A quantum Hall bilayer at total filling 1/4 of the n = 2 Landau level, with bare Coulomb repulsion

Spin-polarized electrons, half in each of two infinite planes, are confined to the n = 2 Landau level, at total filling ν = 1/4, with no tunnelling. Lengths are in magnetic lengths ℓ, and energies in e²/ℓ. The pair potential is v(r) = 1/r, with transform v̂(k) = 2π/k. The level's form factor is F = 1 − x + (1/8)x², with x = k². Between the layers it is v_o = v(√(r² + d²)), for separations d = 0.3, 0.8 and 2. We bound ε, the least interaction energy per particle less the uniform mean field, in this projected model.

Bounds are rounded outwards: lower ones and their terms down, and upper ones (the trial states' energies) up. Gaps and percentages come from the printed numbers.

A particle has on average aₘ ≥ 0 partners of relative angular momentum m in its own layer, and bₘ ≥ 0 in the other. The guiding centres Rⱼ have three nonnegative structure factors s = ⟨|Σⱼσⱼ exp(ik·Rⱼ)|²⟩/N, averaged over angles. In s₊, σ = 1 and the mean density's peak is removed; in s₋, σ = ±1 by layer; and in sₓ, σ flips the layer. With [f] = ∫s f exp(−x/2) dx, x = k² and Laguerre's Lₘ(x),

aₘ = 1/4 − 2(−1)ᵐ + ([Lₘ]₊ + [Lₘ]₋)/2, bₘ = 1/4 + ([Lₘ]₊ − [Lₘ]₋)/2, [Lₘ]ₓ = (−1)ᵐ(2 − bₘ).

The last relation holds because swapping a pair's labels is, by the statistics, swapping its positions. Likewise aₘ = 0 for even m. With U_± = F²(v̂ ± v̂_o)/(8π), ε = ε₀ + ([U₊]₊ + [U₋]₋)/2, where ε₀ = −½∫(U₊ + U₋) exp(−x/2) dx = −0.40146, rounded down. Since s ≥ 0, any W ≤ U has [W] ≤ [U], and any Y ≥ 0 has [Y] ≥ 0. A certificate is a W whose moment the constraints bound from below. Interval arithmetic proves each inequality for all x > 0.

d = 0.3.
W₊ = 0.06275L₀ + 0.00105L₁ + 0.0331L₂ + 0.01635L₃ + 0.0463L₄ + 0.01045L₅ = 0.17 − 0.35375x + 0.46445x²/2 − 0.30605x³/6 + 0.09855x⁴/24 − 0.01045x⁵/120 ≤ U₊
W₋ = 0.02215L₀ + 0.00115L₁ + 0.0134L₂ + 0.00275L₃ + 0.019L₄ + 0.00195L₅ = 0.0604 − 0.12195x + 0.15515x²/2 − 0.09825x³/6 + 0.02875x⁴/24 − 0.00195x⁵/120 ≤ U₋
Y = 0.0002L₀ − 0.0001L₁ + 0.0001L₂ − 0.0001L₃ + 0.0001L₄ − 0.0001L₅ = 0.0001 + 0.0003x − 0.0006x²/2 + 0.0007x³/6 − 0.0004x⁴/24 + 0.0001x⁵/120 ≥ 0

x | 0.5 | 1.1 | 1.2 | 2.3 | 4.7 | 5.5 | 7 | 9.7
U₊ | 0.1805 | 0.0011 | 0.0002 | 0.1099 | 0.1547 | 0.0823 | 0.0021 | 1.048
W₊ | 0.0451 | −0.0002 | 0.0001 | 0.0735 | 0.1454 | 0.0819 | −0.0276 | 0.9089
U₋ | 0.0191 | 0.0002 | 0.00003 | 0.0246 | 0.0486 | 0.0278 | 0.0008 | 0.4567
W₋ | 0.0168 | 0.0001 | −0.0001 | 0.0235 | 0.0480 | 0.0263 | −0.0056 | 0.4411
Y | 0.0002 | 0.0002 | 0.0002 | 0.0002 | 0.0008 | 0.0010 | 0.0015 | 0.0053

So [W₊]₊ + [W₋]₋ − [Y]ₓ = 0.3246 − 0.34ν + 0.0408b₀ + 0.0022a₁ + 0.0198b₂ + 0.0191a₃ + 0.0137b₃ + 0.0274b₄ + 0.0124a₅ + 0.0086b₅, and ε ≥ −0.40146 + 0.11980 = −0.28166.

d = 0.8.
W₊ = 0.051L₀ + 0.0035L₁ + 0.027L₂ + 0.0135L₃ + 0.0365L₄ + 0.008L₅ = 0.1395 − 0.284x + 0.3665x²/2 − 0.2395x³/6 + 0.0765x⁴/24 − 0.008x⁵/120 ≤ U₊
W₋ = 0.04L₀ + 0.0035L₁ + 0.022L₂ + 0.0085L₃ + 0.0305L₄ + 0.006L₅ = 0.1105 − 0.225x + 0.2905x²/2 − 0.1905x³/6 + 0.0605x⁴/24 − 0.006x⁵/120 ≤ U₋

x | 0.5 | 1.2 | 2.3 | 4.7 | 5.5 | 7 | 9.7 | 12.6
U₊ | 0.1565 | 0.0001 | 0.0872 | 0.1196 | 0.0635 | 0.0017 | 0.8145 | 5.068
W₊ | 0.0385 | 0.00005 | 0.0549 | 0.1109 | 0.0609 | −0.0279 | 0.6896 | 4.974
U₋ | 0.0431 | 0.0001 | 0.0473 | 0.0837 | 0.0466 | 0.0013 | 0.6900 | 4.508
W₋ | 0.0305 | −0.0001 | 0.0424 | 0.0806 | 0.0395 | −0.0253 | 0.6403 | 4.481

So [W₊]₊ + [W₋]₋ = 0.328 − 0.279ν + 0.011b₀ + 0.007a₁ + 0.005b₂ + 0.022a₃ + 0.005b₃ + 0.006b₄ + 0.014a₅ + 0.002b₅, and ε ≥ −0.40146 + 0.12912 = −0.27234.

d = 2.
W₊ = 0.04755L₀ + 0.0037L₁ + 0.0254L₂ + 0.01205L₃ + 0.0344L₄ + 0.00745L₅ = 0.13055 − 0.2655x + 0.34245x²/2 − 0.22415x³/6 + 0.07165x⁴/24 − 0.00745x⁵/120 ≤ U₊
W₋ = 0.04745L₀ + 0.0038L₁ + 0.0251L₂ + 0.01205L₃ + 0.0345L₄ + 0.00755L₅ = 0.13045 − 0.2659x + (11/32)x²/2 − 0.22555x³/6 + 0.07225x⁴/24 − 0.00755x⁵/120 ≤ U₋
Y = 0.0002L₀ − 0.0001L₁ + 0.0001L₂ − 0.0001L₃ + 0.0001L₄ − 0.0001L₅ = 0.0001 + 0.0003x − 0.0006x²/2 + 0.0007x³/6 − 0.0004x⁴/24 + 0.0001x⁵/120 ≥ 0

x | 0.5 | 1.2 | 2.3 | 4.9 | 5.1 | 7 | 9.5 | 13
U₊ | 0.1240 | 0.0001 | 0.0705 | 0.0923 | 0.0806 | 0.0015 | 0.6287 | 5.778
W₊ | 0.0361 | −5×10⁻⁶ | 0.0507 | 0.0912 | 0.0799 | −0.0273 | 0.5438 | 5.755
U₋ | 0.0755 | 0.0001 | 0.0640 | 0.0901 | 0.0789 | 0.0015 | 0.6261 | 5.769
W₋ | 0.0360 | −3×10⁻⁶ | 0.0509 | 0.0894 | 0.0778 | −0.0323 | 0.5376 | 5.752
Y | 0.0002 | 0.0002 | 0.0002 | 0.0008 | 0.0009 | 0.0015 | 0.0046 | 0.0430

So [W₊]₊ + [W₋]₋ − [Y]ₓ = 0.3342 − 0.2611ν + 0.0003b₀ + 0.0075a₁ + 0.0004b₂ + 0.0241a₃ + 0.0001b₃ + 0.015a₅, and ε ≥ −0.40146 + 0.13446 = −0.26700.

Upper bounds come from Hartree–Fock states. In a coherent one every electron is in the layers' even superposition, and in a staggered one each layer has its own shifted copy of the pattern.

State | d = 0.3 | d = 0.8 | d = 2
coherent uniform occupation | −0.0874 | −0.0780 | −0.0692
coherent stripes | −0.2314 (period 6.1) | −0.2151 (period 6.2) | −0.1914 (period 6.2)
coherent triangular Wigner crystal | −0.2360 | −0.2207 | −0.1971
coherent triangular crystal of 2-particle bubbles | −0.2481 | −0.2300 | −0.2041
coherent triangular crystal of 3-particle bubbles | −0.2181 | −0.2035 | −0.1839
coherent triangular crystal of 4-particle bubbles | −0.1737 | −0.1636 | −0.1525
staggered stripes | −0.2291 (period 12.1) | −0.2073 (period 11.2) | −0.1972 (period 6.9)
staggered triangular Wigner crystal | −0.2303 | −0.2318 | −0.2325
staggered square Wigner crystal | −0.2359 | −0.2336 | −0.2310
staggered square crystal of 2-particle bubbles | −0.2414 | −0.2235 | −0.1977

Optimized lower bounds follow, first from the pair constraints up to a given m, and last with one group of them left out.

Constraints | d = 0.3 | d = 0.8 | d = 2 | Time
s ≥ 0 alone | −0.4015 | −0.4015 | −0.4015 | –
m ≤ 1 | −0.4015 | −0.4015 | −0.4015 | 0.4 s
m ≤ 3 | −0.4015 | −0.4015 | −0.4015 | 0.5 s
m ≤ 5 | −0.2803 | −0.2700 | −0.2657 | 0.4 s
m ≤ 7 | −0.2730 | −0.2587 | −0.2500 | 0.4 s
m ≤ 11 | −0.2727 | −0.2571 | −0.2446 | 0.5 s
m ≤ 15 | −0.2726 | −0.2570 | −0.2444 | 0.7 s
m ≤ 19 | −0.2725 | −0.2568 | −0.2444 | 0.9 s
m ≤ 19 without the statistics' zeros | −0.2725 | −0.2568 | −0.2444 | –
m ≤ 18 without aₘ ≥ 0 | −0.2984 | −0.2935 | −0.2931 | –
m ≤ 19 without bₘ ≥ 0 | −0.3160 | −0.2674 | −0.2457 | –
m ≤ 19 without sₓ ≥ 0 | −0.2725 | −0.2568 | −0.2444 | –

With gaps relative to the best trial energy:
At d = 0.3, −0.2725 ≤ ε ≤ −0.2481 (9.8%).
At d = 0.8, −0.2568 ≤ ε ≤ −0.2336 (9.9%).
At d = 2, −0.2444 ≤ ε ≤ −0.2325 (5.1%).

The first amplitudes at the relaxations' optima are uncertified, and 0 means under 0.0005.

m | 0 | 1 | 2 | 3 | 4 | 5 | 6 | 7
pseudopotential Vₘ in a layer | 0.506 | 0.360 | 0.373 | 0.315 | 0.337 | 0.259 | 0.226 | 0.205
d = 0.3, Vₘ across | 0.456 | 0.354 | 0.343 | 0.307 | 0.297 | 0.254 | 0.224 | 0.204
d = 0.3, aₘ | 0 | 0 | 0 | 0 | 0 | 0 | 0 | 0
d = 0.3, bₘ | 0 | 0.56 | 0 | 0 | 0 | 0 | 0 | 0
d = 0.8, Vₘ across | 0.391 | 0.330 | 0.307 | 0.282 | 0.262 | 0.237 | 0.216 | 0.198
d = 0.8, aₘ | 0 | 0 | 0 | 0 | 0 | 0 | 0 | 0
d = 0.8, bₘ | 0 | 0.66 | 0 | 0 | 0 | 0 | 0 | 0
d = 2, Vₘ across | 0.289 | 0.264 | 0.245 | 0.229 | 0.214 | 0.201 | 0.189 | 0.178
d = 2, aₘ | 0 | 0 | 0 | 0 | 0 | 0 | 0 | 0
d = 2, bₘ | 0 | 0.81 | 0 | 0 | 0 | 0 | 0 | 0